Casimir bounds for a Heisenberg magnet on an infinite decorated chain of three sites per cell

Site i has spin sᵢ and spin vector Sᵢ (ħ = 1). H is the sum of h over all shifts of the site numbers by multiples of 3. Enclose the ground-state energy per cell, e₀, for
  (a) h = S₁·S₃ + S₁·S₄ + S₁·S₅ + S₂·S₃, with all spins 3/2
  (b) h = 3S₁·S₃ + S₁·S₄ + 3S₁·S₅ + 4S₂·S₃, with spin 1 on sites 1 and 2; 1/2 on site 3
  (c) h = 4S₁·S₃ + 2S₁·S₄ + 2S₁·S₅ + S₂·S₃, with all spins 1/2

Bounds are rounded outwards (lower ones down, upper ones up). Percentages come from the rounded numbers as printed.

(a) Giving each term its own lowest eigenvalue, e₀ ≥ −15. Larger blocks can do better, and the addition of angular momenta solves some of them. Translates of a term count as the same term.

If the spins of two groups of sites add up to p ≥ q, the scalar product of their spin vectors is at least −q(p + 1). Allowing stars (a site with some of its neighbours), write h as the sum of the left sides in
  (1/2)S₄·(S₁ + S₆ + S₇ + S₈) ≥ −(1/2)·(3/2)·7 = −21/4
  (1/2)S₅·(S₁ + S₆) ≥ −(1/2)·(3/2)·4 = −3
  (1/2)S₃·(S₁ + S₂) ≥ −3
The shared terms add up: (1/2)·2 = 1 for S₁·S₄; 1/2 + 1/2 = 1 for S₁·S₃, S₁·S₅, S₂·S₃. So e₀ ≥ −45/4 = −11.25. Allowing bipartite blocks (two groups with every bond between them) gains nothing.

For an upper bound, take the state, repeated every six sites, with
  S₁ᶻ = S₂ᶻ = S₆ᶻ = −3/2, S₃ᶻ = S₄ᶻ = S₅ᶻ = 3/2
A bond between separate factors of the state gives ⟨Sᵢᶻ⟩⟨Sⱼᶻ⟩. Two cells give e₀ ≤ [(−3/2)·(3/2) + (−3/2)·(3/2) + (−3/2)·(3/2) + (−3/2)·(3/2) + (3/2)·(−3/2) + (3/2)·(−3/2) + (3/2)·(−3/2) + (3/2)·(−3/2)]/2 = −9.

Hence −11.25 ≤ e₀ ≤ −9, a gap of 25% of the trial energy's depth below the spectrum's mean (at 0).

(b) Term by term, e₀ ≥ −15.

Allowing stars, write h as the sum of the left sides in
  (1/2)S₁·(S₃ + S₅) ≥ −(1/2)·1·(5/2) = −5/4
  (1/2)S₄·(S₁ + S₆ + S₇ + S₈) ≥ −(1/2)·1·(9/2) = −9/4
  2S₅·(S₁ + S₆) ≥ −2·1·(5/2) = −5
  2S₃·(S₁ + S₂) ≥ −2·(1/2)·3 = −3
Here 1/2 + 1/2 + 2 = 3 for S₁·S₃, S₁·S₅; (1/2)·2 = 1 for S₁·S₄; 2 + 2 = 4 for S₂·S₃. So e₀ ≥ −23/2 = −11.5. Allowing bipartite blocks gains nothing.

For an upper bound, take the state, repeated every six sites, with
  S₅ and S₁ + S₆ (spin 3/2) coupled to spin 1/2 down, with scalar product −5/2 and ⟨S₁ᶻ⟩ = −5/9, ⟨S₅ᶻ⟩ = 1/3, ⟨S₆ᶻ⟩ = −5/18
  S₈ and S₄ + S₉ (spin 3/2) coupled to spin 1/2 up, with scalar product −5/2 and ⟨S₄ᶻ⟩ = 5/9, ⟨S₈ᶻ⟩ = −1/3, ⟨S₉ᶻ⟩ = 5/18
In a group of sites at its largest spin p, Sᵢ acts as sᵢ/p times the group's spin, and an inner bond gives sᵢsⱼ. The moments follow from a rule: if spins p and q are coupled to total spin S with Sᶻ = S, the first has the mean z component [S(S+1) + p(p+1) − q(q+1)]/(2S + 2). Two cells give e₀ ≤ [3·(−5/9)·(5/18) + (−5/9)·(5/9) + 3·(−5/3) + 4·(−5/6) + 3·(5/9)·(−5/18) + (5/9)·(−5/9) + 3·(−5/3) + 4·(−5/6)]/2 = −1475/162 ≤ −9.1049.

Hence −11.5 ≤ e₀ ≤ −9.1049, a gap of 26% of the trial energy's depth below the spectrum's mean (at 0). A ring of 9 sites gives −9.854 (uncertified).

(c) Term by term, e₀ ≥ −27/4.

Allowing stars, write h as the sum of the left sides in
  S₁·S₃ ≥ −(1/2)·(3/2) = −3/4
  S₁·(S₃ + S₅) ≥ −(1/2)·2 = −1
  S₄·(S₁ + S₆ + S₇ + S₈) ≥ −(1/2)·3 = −3/2
  S₃·(S₁ + S₂) ≥ −1
Here 1 + 1 + 1 + 1 = 4 for S₁·S₃; 1 + 1 = 2 for S₁·S₅; 1·2 = 2 for S₁·S₄. So e₀ ≥ −17/4 = −4.25. Allowing bipartite blocks gains nothing.

For an upper bound, take the state, repeated every six sites, with
  S₁ + S₂ (spin 1) and S₃ + S₅ (spin 1) coupled to spin 0, with scalar product −2
  the singlet S₄·S₆ = −3/4
Two cells give e₀ ≤ [4·(−1/2) + 2·(−1/2) − 1/2 + 4·(−3/4)]/2 = −13/4 = −3.25.

Hence −4.25 ≤ e₀ ≤ −3.25, a gap of 31% of the trial energy's depth below the spectrum's mean (at 0). A ring of 12 sites gives −3.677.